Young-diagram inequalities for the SU(4) diamond chain

For each n ∈ ℤ, the sites aₙ, bₙ and cₙ have four states (colours), P swaps two sites, and

H = Σₙ [−P(aₙ, bₙ) − P(aₙ, cₙ) − P(bₙ, aₙ₊₁) − P(cₙ, aₙ₊₁) + P(bₙ, cₙ)].

Bound the ground-state energy per cell, e, in exact rationals.

Averaged over n, let x = ⟨P(aₙ, bₙ) + P(aₙ, cₙ) + P(bₙ, aₙ₊₁) + P(cₙ, aₙ₊₁)⟩/4 and y = ⟨P(bₙ, cₙ)⟩, so that e = −4x + y. A block here is two groups of sites, with one coupling inside each and one between them. The sum P(A) of all swaps in a group equals Σ(column − row) over the boxes of its Young diagram, which has at most four rows and is written by row lengths. The swaps across are P(A; B) = P(A ∪ B) − P(A) − P(B), and α⊗β → γ gives the diagrams of A, B and A ∪ B. A block's lowest level, averaged over its images under the lattice's symmetries, is a linear inequality on the means, and a linear program combines these.

Single bonds give x ≤ 1 and y ≥ −1, so e ≥ −4 − 1 = −5.

Blocks of three sites:
- −2P(b₁, c₁; a₁) + P(b₁, c₁) is least for [11]⊗[1] → [21], at −2(0 + 1) + (−1) = −3, tied with [2]⊗[1] → [3], so −4x + y ≥ −3 (the last optimum had −5).
Then e = (−4x + y) ≥ −3. An optimal point is x = 1/2, y = −1.

From above, take products of antisymmetrized blocks. A swap is −1 inside one, and between blocks its mean is the chance of equal colours. Periods of 1, 2, 3 and 4 cells were searched.
- Single sites, repeated every cell: give colour 1 to a₁, b₁, c₁. Then x = 1 and y = 1, so e ≤ −3.

The bounds meet: e = −3 exactly, and the last trial state is a ground state. Every ground state has −4x + y = −3.

With coupling J on the y bonds, e = −4x + Jy. The inequalities above give:

J | optimal x, y | e ≥
0 to 1 | 1, 1 | −4 + J
1 to 4 | 1/2, −1 | −2 − J

The trial state that gave −3 now has energy −4 + J, so it is a ground state for 0 ≤ J ≤ 1.